Glauber dynamics of the Ising model with mixed couplings in a field on the centred square lattice

Every site of the centred square lattice (each corner site has 4 axial bonds and 4 diagonal bonds; each centre site has 4 diagonal bonds) has a spin + or −. A configuration's weight has a factor 6/5 per axial bond with equal spins, 3/4 per diagonal bond with equal spins and 3 per +. At rate 1 each site is redrawn given the rest. Bound the generator's least nonzero decay rate Δ, for all large periodic systems whose sides are multiples of 6 cells.

All bounds and ranges are rounded outwards (lower limits down, upper ones up). The percentage width comes from the printed bounds.

Dobrushin's bound. A one-site difference between two coupled copies heals at rate 1. It spreads to a neighbour no faster than its influence, the total variation by which it changes that neighbour's law. So Δ ≥ 1 − Σ influence. Throughout, outside neighbours are treated as independent, even if shared or adjacent, which only adds cases. A site's law, as one neighbour (the partner) changes, with one row for each value of its odds:
other neighbours | odds +:− without the partner | P(+) if the partner is +, − | influence (decimals rounded up)
corner site, axial bond (largest only):
axial +++, diagonal ++++ | 6561:4000 | 19683/29683, 2187/3787 | 0.0857
axial ++−, diagonal ++++ | 729:640 | 2187/3787, 243/499 | 0.0906
axial +−−, diagonal ++++ | 405:512 | 243/499, 675/1699 | 0.0897
axial +−−, diagonal +++− | 45:32 | 27/43, 75/139 | 528/5977
axial −−−, diagonal +++− | 125:128 | 75/139, 625/1393 | 0.0909
corner site, diagonal bond (largest only):
axial ++−−, diagonal +++ | 81:64 | 243/499, 27/43 | 0.1410
axial +−−−, diagonal +++ | 225:256 | 675/1699, 75/139 | 0.1423
axial +−−−, diagonal ++− | 25:16 | 75/139, 25/37 | 700/5143
axial −−−−, diagonal +++ | 625:1024 | 1875/5971, 625/1393 | 0.1347
axial −−−−, diagonal ++− | 625:576 | 625/1393, 625/1057 | 0.1427
centre site, diagonal bond:
diagonal +++ | 81:64 | 243/499, 27/43 | 0.1410
diagonal ++− | 9:4 | 27/43, 3/4 | 21/172
diagonal +−− | 4:1 | 3/4, 16/19 | 7/76
diagonal −−− | 64:9 | 16/19, 256/283 | 336/5377
With the largest influences rounded up, weighting corner and centre sites 4:3 multiplies each term by the neighbour's weight over the site's, and 1 − max(4·0.0909 + 3·0.141, (16/3)·0.1427) gives Δ ≥ 0.2134.

Pairs. Minus the generator is a sum H of projectors hₓ = 1 − (conditional average over site x), which commute unless adjacent, so H² ≥ H + Σ{h,h′} over bonds. Also {h,h′} ≥ −c(th + h′/t) for any t > 0, with c the two sites' maximal correlation given the rest. The largest distinct values:
bond | their odds without each other | joint weights | c²
axial | 729:640, 729:640 | [[531441,388800], [388800,409600]] | 0.00820
axial | 729:640, 125:128 | [[54675,46656], [40000,49152]] | 0.00823
axial | 405:512, 125:128 | [[151875,129600], [160000,196608]] | 0.00815
axial | 125:128, 125:128 | [[46875,40000], [40000,49152]] | 0.00826
diagonal | 81:64, 81:64 | [[6561,6912], [6912,4096]] | 0.0199
diagonal | 225:256, 81:64 | [[18225,19200], [27648,16384]] | 0.0201
diagonal | 25:16, 81:64 | [[6075,6400], [5184,3072]] | 0.0192
diagonal | 625:576, 81:64 | [[151875,160000], [186624,110592]] | 0.0201
So c ≤ 0.0909 on axial bonds and 0.1418 on diagonal bonds. Then weighting corner and centre sites 11:8 multiplies each term by the neighbour's weight over the site's, and 1 − max(4·0.0909 + (32/11)·0.1418, (11/2)·0.1418) gives Δ ≥ 0.2201.

Clusters. A semidefinite program shares the products in H² among the bonds and the connected sets of k sites, so that each set's Σb{h,h′} + Σah is ≥ 0 for every boundary. Then Δ ≥ 1 − Σa, summed over the sets that contain a site.
k | shapes | boundary cases | Δ ≥ (each a constant) | Δ ≥ (each a depends on the neighbours) | unknowns in the latter | seconds
2 | 2 | 290 | 0.222 | 0.344 | 88 | 0.2
3 | 5 | 5908 | 0.247 | 0.359 | 471 | 18
Without the positive products of non-neighbours, k = 3 gives 0.357.

Upper bound. Δ ≤ ⟨H²⟩/⟨H⟩ for any test function. Take Σεₓuₓ, with u = 1, −1 on +, − and ε changing sign across diagonal bonds only, of size 3:2 on corner and centre sites. With dₓ = hₓuₓ, the ratio is 1 + 2Σ_bonds Re(ε*ε′)⟨dd′⟩/Σ_sites |ε|²⟨d²⟩. Each average lies between its extremes over all boundary conditions of a surrounding patch:
patch | ⟨d²⟩ corner | ⟨d²⟩ centre | ⟨dd′⟩ axial | ⟨dd′⟩ diagonal | Δ ≤
14 sites (0.1 s) | 0.592 to 0.829 | 0.763 to 0.938 | −0.0688 to −0.0365 | 0.074 to 0.0977 | 0.567
20 sites (1 s) | 0.631 to 0.801 | 0.821 to 0.918 | −0.0617 to −0.0392 | 0.0759 to 0.0958 | 0.536
Per cell, the last is 1 + (−36·0.0392 − 48·0.0759)/(9·0.801 + 4·0.918). So 0.359 ≤ Δ ≤ 0.536, a width of 33% of the upper bound.